LiBe⁶⁺ at a bond length of 0.2: bounding the mean inverse distance from the nucleus of charge 4 from both sides by a moment bootstrap

An electron moves around two fixed nuclei on the z axis: A, of charge 4, at z = −0.1, and B, of charge 3, at z = 0.1. Its distances are a from A and b from B. E is the ground-state energy. In atomic units, without the constant Coulomb energy between A and B,
  H = −∇²/2 + V, with V = −4/a − 3/b.
Take it as known from a trial state that E ≤ −19.8344. The trial state's other means are not bounds, however. The task is to bound the mean inverse distance from the nucleus of charge 4 in the exact state, without a basis set.

The configurations are |a − b| ≤ 0.2 ≤ a + b. Let c = (a² + b² − 0.04)/(2ab), the cosine of the angle between the directions to A and B. The lowest state is unique and has no nodes, so it is a function of a and b. With Δ = ∇²,
  |∇a|² = 1, |∇b|² = 1, ∇a·∇b = c, Δa = 2/a, Δb = 2/b.
The quantity to bound is the mean of O = 1/a. In the trial state, which comes from a large variational calculation, this mean is about 5.13 (computed).

Let ψ be the lowest state, ⟨X⟩ the mean of X with weight |ψ|², and g = ∇ ln ψ. For any function f, ⟨f(H − E)⟩ = 0, which after integrating by parts reads
  ⟨f|g|²/2 + f(V − E) − Δf/4⟩ = 0.
For any vector field Y, integrating by parts gives
  ⟨Y·g + div Y/2⟩ = 0,
where div(h∇v) = ∇h·∇v + hΔv. Here Y and ∇f must stay bounded near the charges, have no jumps, and grow at most like a power, so that no boundary term is left. The bootstrap keeps a few of these identities, forgets that they come from a wave function, and allows any probability distribution of the configuration and of g that satisfies them. The bound is the most extreme mean of any allowed distribution. An identity that this distribution already satisfies can't improve it alone. One that it violates may not either, if other distributions tie with it. To prove a bound, add the identities with multipliers, so that f and Y become sums. Completing the square in g gives
  ⟨f(V − E) − Δf/4 + div Y/2 − |Y|²/(2f)⟩ ≤ 0, provided that f ≥ 0.
As f ≥ 0, this stays true with E raised to −19.8344. Call the function in these brackets U. Then if O + U ≥ C everywhere, ⟨O⟩ ≥ C, and if O − U ≤ C everywhere, ⟨O⟩ ≤ C. “Proved” means that this was verified rigorously for all configurations by Bernstein subdivision. Proved bounds are rounded outwards. Limits are for ε → 0⁺, and a vanishing probability can still add to a mean that is large there. The distributions are rounded, so they meet even the kept identities only to within about 3% of their terms.

Each round scans a list of 27 simple identities (26 for the upper bound) for single additions, taking each f with its matching Y. It also looks for groups, by adding all the identities up to some degree and, if they gain, dropping the least useful in turn. It sets aside additions that gain too little, are numerically doubtful, or would bring more than 6 new identities or 14 in all. Of the rest it keeps the one with the largest estimate of ln(old gap/new gap)/(n + 1), even if another has a better bound. Here n is the number of identities added, and the gap is to the trial state's mean of O. Any other additions shown are picked afterwards, and only if their bounds are worse and don't nearly tie. The tests on the distributions also come afterwards, and play no part in the choice.

First the lower bound. Start with (1), (2) and (3):
  (1) f = 1: ⟨|g|²⟩/2 − 4⟨1/a⟩ − 3⟨1/b⟩ − E = 0.
  (2) Y = ∇a: ⟨∇a·g⟩ + ⟨1/a⟩ = 0.
  (3) Y = ∇b: ⟨∇b·g⟩ + ⟨1/b⟩ = 0.
With f = 0.332 and Y = 0.33∇a + ∇b, ⟨O⟩ ≥ 3.92 is proved.
The allowed distribution with the smallest ⟨O⟩ is about this one (computed), which no wave function has:
  probability 1 at a = 0.5, b = 0.7 (on the axis, on the side of A), with g = −0.994∇a − 3.01∇b
  probability 2.5ε at a = 0.2 + ε, b = ε (at B), with g = −0.994∇a − 3.01∇b
  probability 1.9ε at a = ε, b = 0.2 + ε (at A), with g = −0.994∇a − 3.01∇b

Round 1. Some of the candidate identities, tested on this distribution with E = −19.8344:
  (4) f = b: ⟨b|g|²⟩/2 − ⟨1/b⟩/2 − 3 − 4⟨b/a⟩ − E⟨b⟩ = 0.
    Here the left side is 5.6 − 2.0 − 3.0 − 7.1 + 13.9 ≈ 7.4.
  (5) Y = b∇a: ⟨b∇a·g⟩ + ⟨b/a⟩ + ⟨c⟩/2 = 0.
    Here the left side is −2.80 + 1.78 + 0.50 ≈ −0.52.
  (6) Y = b∇b: ⟨b∇b·g⟩ + 3/2 = 0.
    Here the left side is −2.80 + 1.50 ≈ −1.30.
  (7) f = a: ⟨a|g|²⟩/2 − ⟨1/a⟩/2 − 4 − 3⟨a/b⟩ − E⟨a⟩ = 0.
    Here the left side is 4.01 − 1.95 − 4.00 − 3.64 + 9.92 ≈ 4.34.
  (8) Y = a∇b: ⟨a∇b·g⟩ + ⟨a/b⟩ + ⟨c⟩/2 = 0.
    Here the left side is −2.00 + 1.21 + 0.50 ≈ −0.29.
  (9) Y = a∇a: ⟨a∇a·g⟩ + 3/2 = 0.
    Here the left side is −2.00 + 1.50 ≈ −0.50.
Adding identities to those kept so far would give (computed):
  (4), (5) and (6): ⟨O⟩ ≥ 4.31
  (6), (7), (8) and (9): ⟨O⟩ ≥ 4.76
Keep (6), (7), (8) and (9). Leaving one of them out would give, for example (computed):
  (6), (7) and (8) alone: ⟨O⟩ ≥ 4.62
  (7), (8) and (9) alone: ⟨O⟩ ≥ 4.62
  (6), (7) and (9) alone: ⟨O⟩ ≥ 3.97
With f = 0.349 + 1.03a and Y = (1.15 + 2a)∇a + (0.67 + 5a − 0.7b)∇b, ⟨O⟩ ≥ 4.75 is proved.
The allowed distribution with the smallest ⟨O⟩ is about this one (computed), which no wave function has:
  probability 0.49 at a = 0.19, b = 0.37 (on the side of A), with g = −2.81∇a − 2.5∇b
  probability 0.37 at a = 0.466, b = 0.266 (on the axis, on the side of B), with g = −2.51∇a − 3.39∇b
  probability 0.14 at a = 0.1, b = 0.1 (between A and B, in the midplane), with g = −2.99∇a − 2.43∇b
  probability 0.46ε at a = 0.2 + ε, b = ε (at B), with g = −2.79∇a − 3.01∇b

Round 2. Some of the candidate identities, tested on this distribution with E = −19.8344:
  (10) f = a²: ⟨a²|g|²⟩/2 − 3/2 − 3⟨a²/b⟩ − 4⟨a⟩ − E⟨a²⟩ = 0.
    Here the left side is 1.64 − 1.50 − 1.15 − 1.12 + 1.97 ≈ −0.16.
  (11) Y = a²∇a: ⟨a²∇a·g⟩ + 2⟨a⟩ = 0.
    Here the left side is −0.566 + 0.559 ≈ −0.007.
  (12) Y = a²∇b: ⟨a²∇b·g⟩ + ⟨a²/b⟩ + ⟨ac⟩ = 0.
    Here the left side is −0.565 + 0.382 + 0.246 ≈ 0.063.
  (13) f = ab: ⟨ab|g|²⟩/2 − ⟨a/b⟩/2 − ⟨b/a⟩/2 − 3⟨a⟩ − 4⟨b⟩ − ⟨c⟩/2 − E⟨ab⟩ = 0.
    Here the left side is 1.27 − 0.57 − 0.65 − 0.84 − 1.17 − 0.35 + 1.62 ≈ −0.69.
  (14) Y = ab∇a: ⟨ab∇a·g⟩ + 3⟨b⟩/2 + ⟨ac⟩/2 = 0.
    Here the left side is −0.450 + 0.441 + 0.123 ≈ 0.114.
  (15) Y = ab∇b: ⟨ab∇b·g⟩ + 3⟨a⟩/2 + ⟨bc⟩/2 = 0.
    Here the left side is −0.447 + 0.419 + 0.128 ≈ 0.100.
  (16) f = b²: ⟨b²|g|²⟩/2 − 3/2 − 4⟨b²/a⟩ − 3⟨b⟩ − E⟨b²⟩ = 0.
    Here the left side is 1.38 − 1.50 − 1.69 − 0.88 + 1.88 ≈ −0.81.
  (17) Y = b²∇a: ⟨b²∇a·g⟩ + ⟨b²/a⟩ + ⟨bc⟩ = 0.
    Here the left side is −0.502 + 0.423 + 0.256 ≈ 0.177.
  (18) Y = b²∇b: ⟨b²∇b·g⟩ + 2⟨b⟩ = 0.
    Here the left side is −0.500 + 0.587 ≈ 0.087.
  (5) as above.
    Here the left side is −1.53 + 1.31 + 0.35 ≈ 0.13.
  (4) as above.
    Here the left side is 4.20 − 2.29 − 3.00 − 5.22 + 5.83 ≈ −0.48.
Adding identities to those kept so far would give (computed):
  (10), (11) and (12): ⟨O⟩ ≥ 5.04
  (13), (14) and (15): ⟨O⟩ ≥ 4.77
  (16), (17) and (18): ⟨O⟩ ≥ 4.85
  (5): ⟨O⟩ ≥ 4.83
  (4) and (5): ⟨O⟩ ≥ 4.83
Keep (10), (11) and (12). Leaving one of them out would give, for example (computed):
  (10) and (12) alone: ⟨O⟩ ≥ 4.98
  (10) and (11) alone: no gain (meaning under about 1% of what is left to gain)
With f = 0.275 + 1.243a + 0.49a² and Y = (0.727 + 5.8a − 4a²)∇a + (0.69 + 3.3a − 0.81b + 7a²)∇b, ⟨O⟩ ≥ 5.034 is proved.
The allowed distribution with the smallest ⟨O⟩ is about this one (computed), which no wave function has:
  probability 0.55 at a = 0.176, b = 0.233 (on the side of A), with g = −3.19∇a − 2.55∇b
  probability 0.29 at a = 0.49, b = 0.51 (on the side of A), with g = −2.6∇a − 3.57∇b
  probability 0.12 at a = 0.282, b = 0.082 (on the axis, on the side of B), with g = −3.08∇a − 3.18∇b
  probability 0.04 at a = 0.045, b = 0.155 (between A and B, on the side of A), with g = −2.95∇a − 2.19∇b
  probability 0.22ε at a = 0.2 + ε, b = ε (at B), with g = −3.18∇a − 3∇b

Round 3. Some of the candidate identities, tested on this distribution with E = −19.8344:
  (13) as above.
    Here the left side is 1.67 − 0.58 − 0.60 − 0.82 − 1.17 − 0.33 + 1.95 ≈ 0.12.
  (15) as above.
    Here the left side is −0.547 + 0.412 + 0.105 ≈ −0.030.
  (14) as above.
    Here the left side is −0.548 + 0.438 + 0.108 ≈ −0.002.
Adding identities to those kept so far would give (computed):
  (13), (14) and (15): ⟨O⟩ ≥ 5.110
  (14): no gain
Keep (13), (14) and (15). Leaving one of them out would give, for example (computed):
  (13) and (15) alone: ⟨O⟩ ≥ 5.073
  (13) and (14) alone: ⟨O⟩ ≥ 5.076
With f = 0.3231 + 1.6372a + 0.115a² − 0.11ab and Y = (1.1 + 5.87a − 5.2a² + 3ab)∇a + (0.75 + 4.85a − 0.377b + 5.9a² − 3.7ab)∇b, ⟨O⟩ ≥ 5.108 is proved.
One more round was tried, but did not end in a better proved bound.

Now the upper bound. Start with (1), (2) and (3).
With f = 0.33 and Y = 2.33∇a + ∇b, ⟨O⟩ ≤ 10.3 is proved.
The allowed distribution with the largest ⟨O⟩ is about this one (computed), which no wave function has:
  probability 1 at a = 0.5, b = 0.7 (on the axis, on the side of A), with g = −7.06∇a − 3.03∇b
  probability 8.6ε at a = 0.2 + ε, b = ε (at B), with g = −7.06∇a − 3.03∇b
  probability 8.1ε at a = ε, b = 0.2 + ε (at A), with g = −7.06∇a − 3.03∇b

Round 1. Some of the candidate identities, tested on this distribution with E = −19.8344:
  (4) as above.
    Here the left side is 35.6 − 5.0 − 3.0 − 12.1 + 13.9 ≈ 29.4.
  (5) as above.
    Here the left side is −7.06 + 3.02 + 0.50 ≈ −3.54.
  (7) as above.
    Here the left side is 25.5 − 5.1 − 4.0 − 7.3 + 9.9 ≈ 19.0.
  (9) as above.
    Here the left side is −5.05 + 1.50 ≈ −3.55.
  (13) as above.
    Here the left side is 17.8 − 1.2 − 1.5 − 1.5 − 2.8 − 0.5 + 6.9 ≈ 17.2.
  (14) as above.
    Here the left side is −3.53 + 1.05 + 0.25 ≈ −2.23.
  (15) as above.
    Here the left side is −3.53 + 0.75 + 0.35 ≈ −2.43.
  (6) as above.
    Here the left side is −7.06 + 1.50 ≈ −5.56.
  (10) as above.
    Here the left side is 12.7 − 1.5 − 2.1 − 2.0 + 5.0 ≈ 12.1.
  (11) as above.
    Here the left side is −2.52 + 1.00 ≈ −1.52.
  (12) as above.
    Here the left side is −2.52 + 0.70 + 0.50 ≈ −1.32.
  (16) as above.
    Here the left side is 24.9 − 1.5 − 5.2 − 2.1 + 9.7 ≈ 25.8.
  (17) as above.
    Here the left side is −4.94 + 1.30 + 0.70 ≈ −2.94.
  (18) as above.
    Here the left side is −4.94 + 1.40 ≈ −3.54.
Adding identities to those kept so far would give (computed):
  (4), (5), (7) and (9): ⟨O⟩ ≤ 6.1
  (13), (14) and (15): no gain
  (4), (5) and (6): ⟨O⟩ ≤ 8.0
  (10), (11) and (12): ⟨O⟩ ≤ 7.9
  (16), (17) and (18): ⟨O⟩ ≤ 8.3
Keep (4), (5), (7) and (9). Leaving one of them out would give, for example (computed):
  (4), (5) and (9) alone: ⟨O⟩ ≤ 6.9
  (4), (5) and (7) alone: ⟨O⟩ ≤ 7.4
With f = 0.48 − 0.95a + 0.95b and Y = (2.14 − 6a + 6b)∇a + 1.5∇b, ⟨O⟩ ≤ 6.15 is proved.

Round 2. Adding identities to those kept so far would give (computed):
  (10), (11) and (12): ⟨O⟩ ≤ 5.60
  (6): ⟨O⟩ ≤ 5.97
  (8): ⟨O⟩ ≤ 6.10
  (16), (17) and (18): ⟨O⟩ ≤ 5.56
Keep (16), (17) and (18). Leaving one of them out would give, for example (computed):
  (16) and (17) alone: ⟨O⟩ ≤ 5.63
  (16) and (18) alone: ⟨O⟩ ≤ 5.72
With f = 1.093 − 1.48a + 0.749b + 0.3b² and Y = (3.8 − 9a + 7b + 3.3b²)∇a + (2.777 − 4b²)∇b, ⟨O⟩ ≤ 5.59 is proved.
The allowed distribution with the largest ⟨O⟩ is about this one (computed), which no wave function has:
  probability 0.596 at a = 0.173, b = 0.249 (on the side of A), with g = −4.02∇a − 2.43∇b
  probability 0.22 at a = 0.57, b = 0.49 (on the side of B), with g = −4.2∇a − 2.64∇b
  probability 0.12 at a = 0.189, b = 0.056 (on the side of B), with g = −2.92∇a − 3.23∇b
  probability 0.064 at a = 0.06, b = 0.26 (on the axis, on the side of A), with g = −4.35∇a − 2.06∇b

Round 3. Some of the candidate identities, tested on this distribution with E = −19.8344:
  (6) as above.
    Here the left side is −1.56 + 1.50 ≈ −0.06.
  (14) as above.
    Here the left side is −0.561 + 0.419 + 0.091 ≈ −0.051.
  (11) as above.
    Here the left side is −0.589 + 0.510 ≈ −0.079.
Adding identities to those kept so far would give (computed):
  (6): ⟨O⟩ ≤ 5.38
  (14): ⟨O⟩ ≤ 5.43
  (11): ⟨O⟩ ≤ 5.53
Keep (6). With f = 1.191 − 1.26a − 0.77b + 1.1b² and Y = (4.05 − 7.5a + 3.6b − b²)∇a + (2.49 − 5b + 4.7b²)∇b, ⟨O⟩ ≤ 5.39 is proved.
The allowed distribution with the largest ⟨O⟩ is about this one (computed), which no wave function has:
  probability 0.411 at a = 0.41, b = 0.44 (on the side of A), with g = −4.31∇a − 2.19∇b
  probability 0.38 at a = 0.205, b = 0.127 (on the side of B), with g = −3.46∇a − 2.26∇b
  probability 0.12 at a = 0.136, b = 0.235 (on the side of A), with g = −4.25∇a − 1.75∇b
  probability 0.089 at a = 0.055, b = 0.255 (on the axis, on the side of A), with g = −4.5∇a − 1.53∇b

Round 4. Some of the candidate identities, tested on this distribution with E = −19.8344:
  (10) as above.
    Here the left side is 1.61 − 1.50 − 0.88 − 1.07 + 1.74 ≈ −0.10.
  (11) as above.
    Here the left side is −0.514 + 0.535 ≈ 0.021.
  (12) as above.
    Here the left side is −0.483 + 0.293 + 0.191 ≈ 0.001.
  (13) as above.
    Here the left side is 1.68 − 0.54 − 0.65 − 0.80 − 1.12 − 0.33 + 1.77 ≈ 0.01.
  (14) as above.
    Here the left side is −0.534 + 0.420 + 0.095 ≈ −0.019.
  (15) as above.
    Here the left side is −0.504 + 0.401 + 0.108 ≈ 0.005.
Adding identities to those kept so far would give (computed):
  (10), (11) and (12): ⟨O⟩ ≤ 5.325
  (13), (14) and (15): ⟨O⟩ ≤ 5.332
  (11): no gain
Keep (10), (11) and (12). Leaving one of them out would give, for example (computed):
  (10) and (12) alone: no gain
  (10) and (11) alone: ⟨O⟩ ≤ 5.345
With f = 1.08 − 1.98a − 0.21b + a² + 0.2b² and Y = (3.506 − 10a + 4.4b + 7a² − 3b²)∇a + (2.28 − 4b − 3a² + 2.6b²)∇b, ⟨O⟩ ≤ 5.335 is proved.

Together, 5.108 ≤ ⟨O⟩ ≤ 5.335.